Free energy of the Blume–Capel model on the kagome lattice

The infinite kagome lattice has sites A, B and C in each cell (x,y). The bonds are A–B, A–B(−1,0), A–C, A–C(0,−1), B–C, B–C(1,−1) and their translates, where a bare letter means cell 0. Each site has a spin σ = +1, 0 or −1. The Boltzmann weight has a factor (5/2)^(σᵢσⱼ) for each bond and (1/8)^(σᵢ²) for each site. Z sums these weights on a box of N sites with free boundaries. Bound p = lim (ln Z)/N, which is −βf per site.

Bounds are rounded outwards (lower ones down, upper ones up). Gaps and percentages come from the printed numbers.

Give the states +, 0, − independent probabilities (1/10, 4/5, 1/10) on every site. By Gibbs–Bogoliubov, p is at least any state's entropy plus its mean log weight, here 0.6390 + (1/5) ln(1/8), so p ≥ 0.2231.

Order the sites by y, then x, then letter, and write the weight as a product of one factor W per site, which depends on that site and on a few earlier ones, its shield. Summing over the last site turns its W into a number R(shield), and so on backwards, so each site multiplies Z by between min R and max R. Moving a positive factor from some sites in one W to their translates in another leaves p unchanged, and can make R more even. Each site is numbered 0, and its shield 1, 2, … is the first k of its list.
A: B(−1,0), C(0,−1), C(1,−1), C(−1,0), C(2,−1), C(−2,0), C(3,−1)
B: A, C(1,−1), C(2,−1), C(−1,0), C(3,−1), C(−2,0), C(4,−1)
C: B, A, C(−1,0), C(2,−1), C(−2,0), C(1,−1), C(3,−1)
Shield states are listed up to reversing all spins.

With nothing moved, only the sites that interact with site 0 matter.
A: W = (5/2)^(σ₀σ₁ + σ₀σ₂) · (1/8)^(σ₀²), so R(++) = 25/32 + 1 + 1/50 = 1441/800, R(+0) = R(0+) = 5/16 + 1 + 1/20 = 109/80, R(+−) = R(00) = 2×1/8 + 1 = 5/4.
B: W = (5/2)^(σ₀σ₁ + σ₀σ₂) · (1/8)^(σ₀²), so R(++) = 25/32 + 1 + 1/50 = 1441/800, R(+0) = R(0+) = 5/16 + 1 + 1/20 = 109/80, R(+−) = R(00) = 2×1/8 + 1 = 5/4.
C: W = (5/2)^(σ₀σ₁ + σ₀σ₂) · (1/8)^(σ₀²), so R(++) = 25/32 + 1 + 1/50 = 1441/800, R(+0) = R(0+) = 5/16 + 1 + 1/20 = 109/80, R(+−) = R(00) = 2×1/8 + 1 = 5/4.
Hence 5/4 × 5/4 × 5/4 ≤ e^(3p) ≤ 1441/800 × 1441/800 × 1441/800, and 0.223 ≤ p ≤ 0.589.

At k = 2, move factors from 1 of A to 0 of B; 2 of A to 0 of C; 2 of C to 0 of A; 1 of C to 0 of B; 1,2 of A to 0,2 of B and 1,2 of C to 0,1 of B.
A: W = (5/2)^(σ₀σ₁ + σ₀σ₂) · (1/8)^(σ₀²) · (9/10)^(−σ₀² + σ₁² + σ₂²) · (5/6)^(σ₁σ₂), so R(++) = 0.586 + 0.675 + 0.015 = 1.276, R(+0) = R(0+) = 0.313 + 0.900 + 0.050 = 1.263, R(+−) = 2×0.135 + 0.972 = 1.242, R(00) = 2×0.139 + 1 = 1.278.
B: W = (5/2)^(σ₀σ₁ + σ₀σ₂) · (1/8)^(σ₀²) · (10/9)^(2σ₀²) · (6/5)^(σ₀σ₁ + σ₀σ₂), so R(++) = 25/18 + 1 + 25/1458 = 1754/729, R(+0) = R(0+) = 25/54 + 1 + 25/486 = 368/243, R(+−) = R(00) = 2×25/162 + 1 = 106/81.
C: W = (5/2)^(σ₀σ₁ + σ₀σ₂) · (1/8)^(σ₀²) · (10/9)^(σ₀² − σ₁² − σ₂²) · (5/6)^(σ₁σ₂), so R(++) = 0.586 + 0.675 + 0.015 = 1.276, R(+0) = R(0+) = 0.313 + 0.900 + 0.050 = 1.263, R(+−) = 2×0.135 + 0.972 = 1.242, R(00) = 2×0.139 + 1 = 1.278.
Hence, rounding outwards, 1.242 × 106/81 × 1.242 ≤ e^(3p) ≤ 1.278 × 1754/729 × 1.278, and 0.234 ≤ p ≤ 0.457.

At k = 3, move factors from 1 of B to 0 of A; 2 of B to 0 of C; 2 of C to 0 of A; 1 of C to 0 of B; 1,2 of A to 0,2 of B; 1,2 of B to 0,3 of A and 1,2 of C to 0,1 of B.
A: W = (5/2)^(σ₀σ₁ + σ₀σ₂) · (1/8)^(σ₀²) · (7/6)^(σ₀²) · (10/9)^(σ₀²) · (3/4)^(σ₁σ₂) · (11/8)^(σ₀σ₃), so R(+++) = 1.0444 + 0.7500 + 0.0141 ≈ 1.809, R(++0) = 1.529, R(++−) = 1.329, R(+0+) = R(0++) = 1.604, R(+00) = R(0+0) = 1.470, R(+0−) = R(0+−) = 1.384, R(+−+) = R(+−−) = 1.788, R(+−0) = 1.765, R(00+) = 1.341, R(000) = 2×0.162 + 1 = 1.324.
B: W = (5/2)^(σ₀σ₁ + σ₀σ₂) · (1/8)^(σ₀²) · (6/7)^(σ₁²) · (5/6)^(σ₂²) · (10/9)^(σ₀²) · (4/3)^(σ₀σ₂) · (8/11)^(σ₁σ₂) · (11/9)^(σ₀σ₁), so R(+++) = R(++0) = R(++−) = 0.735 + 0.519 + 0.007 = 1.261, R(+0+) = R(+00) = R(+0−) = 0.364 + 0.857 + 0.039 = 1.260, R(+−+) = R(+−0) = R(+−−) = 0.125 + 0.982 + 0.149 = 1.256, R(0++) = R(0+0) = R(0+−) = 0.386 + 0.833 + 0.035 = 1.254, R(00+) = R(000) = 2×0.139 + 1 = 1.278.
C: W = (5/2)^(σ₀σ₁ + σ₀σ₂) · (1/8)^(σ₀²) · (6/5)^(σ₀²) · (9/10)^(σ₁² + σ₂²) · (9/11)^(σ₁σ₂), so R(+++) = R(++0) = R(++−) = 0.621 + 0.663 + 0.016 = 1.300, R(+−+) = R(+−0) = R(+−−) = 2×0.1485 + 0.9900 = 1.287, R(00+) = R(000) = 2×0.150 + 1 = 1.300, and otherwise R = 1.292.
Hence, rounding outwards, 1.324 × 1.253 × 1.287 ≤ e^(3p) ≤ 1.809 × 1.278 × 1.300, and 0.252 ≤ p ≤ 0.367.

Next, arbitrary moved factors are optimized for each side separately, the lower one by a local search. The upper bound is then the Markov entropy decomposition, which replaces the entropy per site by that of a site given its shield. Gaps are relative to Δ = p + 0.2877, the gain over uniformly random states, which is 0.567 at the midpoint of the best bounds.
k | shield states | p ≥ | p ≤ | gap/Δ | time
2 | 15 | 0.249 | 0.317 | 12% | 0.2 s
3 | 42 | 0.274 | 0.286 | 2.1% | 0.2 s
4 | 123 | 0.2764 | 0.2830 | 1.2% | 0.3 s
5 | 366 | 0.2785 | 0.2808 | 0.41% | 0.4 s
6 | 1,095 | 0.27921 | 0.27998 | 0.14% | 3 s
7 | 3,282 | 0.27951 | 0.27968 | 0.030% | 34 s

Adding C(1,−1) for A, C(2,−1) for B and C(−1,0) for C at k = 3 divides the gap by 5.7, while adding C(−1,0) for A, C(−1,0) for B and C(2,−1) for C at k = 4 removes 45% of it. The Bethe approximation, 0.2688, lies 1.9% of Δ below the best lower bound. At k = 5, the upper bound is 0.589 with nothing moved, 0.3439 with one-site factors, 0.2811 with pairs and 0.2808 with triples, as with all factors.

The local distribution that attains the k = 7 upper bound has, uncertified, ⟨σᵢσⱼ⟩ = 0.101 and ⟨σᵢ²⟩ = 0.310, against 0 and 0.200 in the product state. With the weight (1/8)^(σᵢ²) changed to w^(σᵢ²), the bounds on p are these.
w | product state ≥ | k = 5 ≥ | k = 5 ≤
1/15 | 0.124 | 0.141435 | 0.141514
1/10 | 0.182 | 0.21850 | 0.21921
1/8 | 0.223 | 0.2785 | 0.2808
1/6 | 0.287 | 0.3809 | 0.3900
1/5 | 0.389 | 0.463 | 0.483
1/3 | 0.821 | 0.835 | 0.848